Ising model on the triangular lattice: how to share the energy among clusters

The infinite triangular lattice consists of the integer points (x, y), with metric R² = x² + xy + y². Each site has a spin σ = ±1, and H = Σ J σᵢσⱼ − Σ h σᵢ, counting each pair once, with couplings labelled by symmetry class.

class | R² | example | pairs per site
1 | 1 | (0,0) to (1,0) | 3
3 | 4 | (0,0) to (2,0) | 3

Bound the ground-state energy per site, E₀, for (J₁, J₃, h) = (6, 1, 3), (10, −11, 9) and (5, −2, 11).

With spatial averages M = ⟨σ⟩ and C = ⟨σᵢσⱼ⟩, the energy per site is E = 3J₁C₁ + 3J₃C₃ − hM. If a cluster's energy ε averages to E over its symmetry images, then E₀ ≥ min ε. Equal shares divide each coefficient by the number of such terms in the cluster. Optimized shares, from a linear program, move weight between terms that are congruent under the lattice's symmetries. Consistent marginals also allow differences of congruent products that are not in H, which average to zero too. Every bound is checked exactly on all states. The clusters need not be nested, and a site's letter also stands for its value.

sites | cluster | terms in M, C₁, C₃ | states up to symmetry
7 | a (1,0), b (2,0), c (0,1), d (1,1), e (2,1), f (0,2), g (1,2) | 7, 12, 3 | 26
8 | a (1,−1), b (0,0), c (1,0), d (2,0), e (−1,1), f (0,1), g (1,1), k (0,2) | 8, 13, 6 | 84
9 | a (0,0), b (1,0), c (2,0), d (0,1), e (1,1), f (2,1), g (0,2), k (1,2), l (2,2) | 9, 16, 7 | 168
13 | a (2,−1), b (0,0), c (1,0), d (2,0), e (3,0), f (0,1), g (1,1), k (2,1), l (−1,2), m (0,2), o (1,2), p (2,2), r (0,3) | 13, 24, 15 | 828

The 7-site cluster can be checked by hand. The table below lists its states up to symmetry, with their sums of the terms in M, C₁, C₃, and their energies.
For (6, 1, 3), equal shares for (M, C₁, C₃) are (−3/7, 3/2, 1), which gives ε₁ ≥ −87/7. Adding −(31/42)(ab + ac + be + cf + eg + fg) + (31/42)(ad + bd + cd + de + df + dg), which averages to 0, gives ε₁′ ≥ −8.
For (10, −11, 9), equal shares are (−9/7, 5/2, −11), which gives ε₂ ≥ −310/7. Adding (9/56)(a + b + c + e + f + g) − (27/28)d, which averages to 0, gives ε₂′ ≥ −43.
For (5, −2, 11), equal shares are (−11/7, 5/4, −2), which gives ε₃ ≥ −97/7. Adding (15/112)(a + b + c + e + f + g) − (45/56)d + (1/16)(ab + ac + be + cf + eg + fg) − (1/16)(ad + bd + cd + de + df + dg), which averages to 0, gives ε₃′ ≥ −23/2.

abcdefg | sums of its terms | 14ε₁ | 21ε₁′ | 14ε₂ | 4ε₂′ | 28ε₃ | 4ε₃′
+++++++ | 7, 12, 3 | 252 | 378 | −168 | −48 | −56 | −8
++++++− | 5, 6, 1 | 110 | 196 | −34 | −11 | −66 | −11
+++++−− | 3, 4, −1 | 52 | 78 | 240 | 66 | 64 | 7
++++−−+ | 3, 0, −1 | −32 | 14 | 100 | 26 | −76 | −14
++++−−− | 1, 2, −3 | −6 | −40 | 514 | 143 | 194 | 25
+++−+++ | 5, 0, 3 | 12 | −168 | −552 | −150 | −388 | −46
+++−++− | 3, −2, 1 | −46 | −162 | −278 | −73 | −258 | −30
+++−+−− | 1, 0, −1 | −20 | −92 | 136 | 44 | 12 | 7
+++−−−+ | 1, −4, −1 | −104 | −156 | −4 | 4 | −128 | −14
+++−−−− | −1, 2, −3 | 6 | −22 | 550 | 161 | 282 | 44
++−+−++ | 3, 0, 3 | 24 | 98 | −516 | −150 | −300 | −46
++−+−+− | 1, −2, 1 | −34 | −20 | −242 | −73 | −170 | −28
++−+−−− | −1, 0, −1 | −8 | −74 | 172 | 44 | 100 | 11
++−−−++ | 1, −4, 3 | −48 | −72 | −620 | −172 | −352 | −46
++−−−+− | −1, −2, 1 | −22 | −2 | −206 | −55 | −82 | −9
++−−−−− | −3, 4, −1 | 88 | 132 | 348 | 102 | 328 | 49
+−−+++− | 1, −6, −3 | −174 | −168 | 234 | 63 | −86 | −17
+−−++−− | −1, −4, −1 | −92 | −138 | 32 | 4 | −40 | −10
+−−+−−+ | −1, −4, 3 | −36 | −54 | −584 | −172 | −264 | −42
+−−+−−− | −3, −2, 1 | −10 | −108 | −170 | −55 | 6 | −3
+−−−++− | −1, −6, −3 | −162 | −150 | 270 | 81 | 2 | 2
+−−−+−− | −3, 0, −1 | 4 | 68 | 208 | 62 | 188 | 28
+−−−−−+ | −3, 0, 3 | 60 | 152 | −408 | −114 | −36 | −4
+−−−−−− | −5, 6, 1 | 170 | 286 | 146 | 43 | 374 | 54
−−−+−−− | −5, 0, 3 | 72 | −78 | −372 | −114 | 52 | 4
−−−−−−− | −7, 12, 3 | 336 | 504 | 84 | 24 | 560 | 80

For (6, 1, 3), take σ = −1 only where x − y ≡ 0 mod 3 (3-site √3×√3 cell). Its moments (M, C₁, C₃) are (1/3, −1/3, −1/3), so E₀ ≤ −8. The table gives a lowest state of each cluster under equal shares, and its lower bounds. Gaps, in brackets, are relative to the ordering energy (a uniformly random configuration’s energy minus this one’s), 8. Consistent marginals gain nothing over optimized shares on these clusters.

sites | lowest state | equal | optimized
7 | +−−+++− | −87/7 (55%) | −8
8 | ++−+−++− | −451/52 (8.4%) | −8
9 | ++−−+++−+ | −253/28 (13%) | −8
13 | ++−−+−+−+−−++ | −717/65 (38%) | −8

So E₀ = −8. On 7 sites equal shares pick +−−+++−, which, averaged over the cluster's symmetries, gives ⟨ad⟩ = 0 but ⟨ab⟩ = −1, although these are congruent.

For (10, −11, 9), take σ = −1 only where y ≡ 0 mod 2 (2-site cell). Its moments are (0, −1/3, 1), so E₀ ≤ −43. Gaps, in brackets, are relative to the ordering energy, 43. Consistent marginals gain nothing over optimized shares on these clusters.

sites | lowest state | equal | optimized
7 | ++−−−++ | −310/7 (3.0%) | −43
8 | +−+−+−+− | −579/13 (3.6%) | −43
9 | +−+−+−+−+ | −49 (14%) | −43
13 | ++−+−+−+−+−++ | −586/13 (4.8%) | −43

So E₀ = −43. On 7 sites equal shares pick ++−−−++, which gives ⟨d⟩ = −1 but ⟨a⟩ = 1/3.

For (5, −2, 11), take σ = −1 only at (0,0), with periods (2,0), (0,2) (4-site 2×2 cell). Its moments are (1/2, 0, 1), so E₀ ≤ −23/2. Gaps, in brackets, are relative to the ordering energy, 23/2. Consistent marginals gain nothing over optimized shares on these clusters.

sites | lowest state | equal | optimized
7 | +++−+++ | −97/7 (20%) | −23/2
8 | ++−++−++ | −389/26 (30%) | −23/2
9 | +−+−+−+−+ | −265/18 (28%) | −23/2
13 | ++−+−+−+−+−++ | −176/13 (18%) | −23/2

So E₀ = −23/2.

The linear programs for the two largest clusters took 0.09 s on 9 sites and 0.5 s on 13 sites.